Diffusion coefficient of a generalized exclusion process with up to 3 particles a site

Each site of an infinite chain holds 0 to 3 particles. Strings of adjacent sites change at these rates:
10 ⇌ 01: 3 both ways
11 ⇌ 02: 2 forward, 1 back
12 ⇌ 03: 4 both ways
20 ⇌ 11: 1 forward, 2 back
21 ⇌ 12: 1 both ways
22 ⇌ 13: 1 forward, 2 back
30 ⇌ 21: 4 both ways
31 ⇌ 22: 2 forward, 1 back
32 ⇌ 23: 1 both ways
In equilibrium the sites are independent, and 0, 1, 2, 3 have probabilities 1/6, 1/6, 1/3, 1/3. Particles are conserved, so there is no gap: if nothing else is conserved, hydrodynamics predicts that a wave of small wave number k relaxes at the rate Dk². Bound the Green–Kubo coefficient D.

Bounds are rounded outwards (lower ones down, upper ones up). Percentages come from the printed bounds, and the one after “at least” is rounded down.

The density is 11/6, and the particle number's variance per site is χ = 41/36. By the Varadhan–Spohn formula, Dχ is the infimum of ΣPc(d + δG)². The sum is over the forward moves, of probability P, rate c and particle displacement d, and δG is the change in any weighted count G of local patterns. G = 0 gives Dχ ≤ (1/36)(3) + (1/36)(2) + (1/18)(4) + (1/18) + (1/18) + (1/9) + (1/18)(4) + (1/18)(2) + (1/9) = 37/36, so D ≤ 37/41.

Upper bounds. Let N count a pattern, with * for any site. Scaling one count optimally removes b²/A, where b = ΣPc·d·δG and A = ΣPc·δG². For G = N(23) − N(32), the flux Pc splits by (d, δG) as (1, −1): 32/81, (1, 0): 155/324, (1, 1): 11/81, (1, 2): 1/54. The distinct gains from a pattern of up to 2 sites that contains no 0, alone or less its mirror image:
G | b | A | D ≤
N(12) | −1/12 | 175/324 | 0.8912
N(13) | 1/12 | 119/324 | 0.8859
N(23) | −1/9 | 1/3 | 0.8700
N(12) − N(21) | −1/6 | 23/36 | 0.8643
N(13) − N(31) | 1/6 | 85/162 | 0.8560
N(23) − N(32) | −2/9 | 49/81 | 0.8308
Together, N(23) − N(32) and N(13) − N(31) have A = [[98,−54], [−54,85]]/162 and b = (−2/9, 1/6). The weights −A⁻¹b = (0.296, −0.130) remove b·A⁻¹b, and give D ≤ 0.8258.

Lower bounds. Take other reversible rates a, of either sign, on the same moves, such that forward minus backward rates in a window equal h(window less its last site) − h(window less its first). Then ΣPa·δG = 0 for every G, and Cauchy–Schwarz gives Dχ ≥ (ΣPad)²/Σ(Pa²/c).
With each rule padded to 2 sites, take a = 8 for 10→01, 10 for 11→02, 12 for 12→03, 5 for 20→11, 9 for 21→12, 2 for 22→13, 12 for 30→21, 4 for 31→22, 7 for 32→23. Then h = 8[1] + 5[2] + 12[3], where brackets test a pattern. So Dχ ≥ (23/6)²/(983/54), and D ≥ 0.7087.

Optimizing over all patterns, or all such rates, within a window:
sites | independent choices of a | D ≥ | D ≤ | seconds
2 | 3 | 0.7088 | 0.8258 | <0.01
3 | 3 | 0.7088 | 0.8223 | 0.06
4 | 24 | 0.8141 | 0.8219 | 1
5 | 78 | 0.8162 | – | 1

So 0.8162 ≤ D ≤ 0.8219, a width of 0.69% of the upper bound. The uncorrelated estimate G = 0 is too high by at least 9.7%. With the same rates at other densities (a on 4 sites, G on 3):
density | bound from G = 0 | D ≥ | D ≤
123/830 | 1.713 | 1.709 | 1.711
27/44 | 1.072 | 1.051 | 1.055
201/76 | 0.9625 | 0.8925 | 0.8944
4707/1630 | 0.9942 | 0.9779 | 0.9783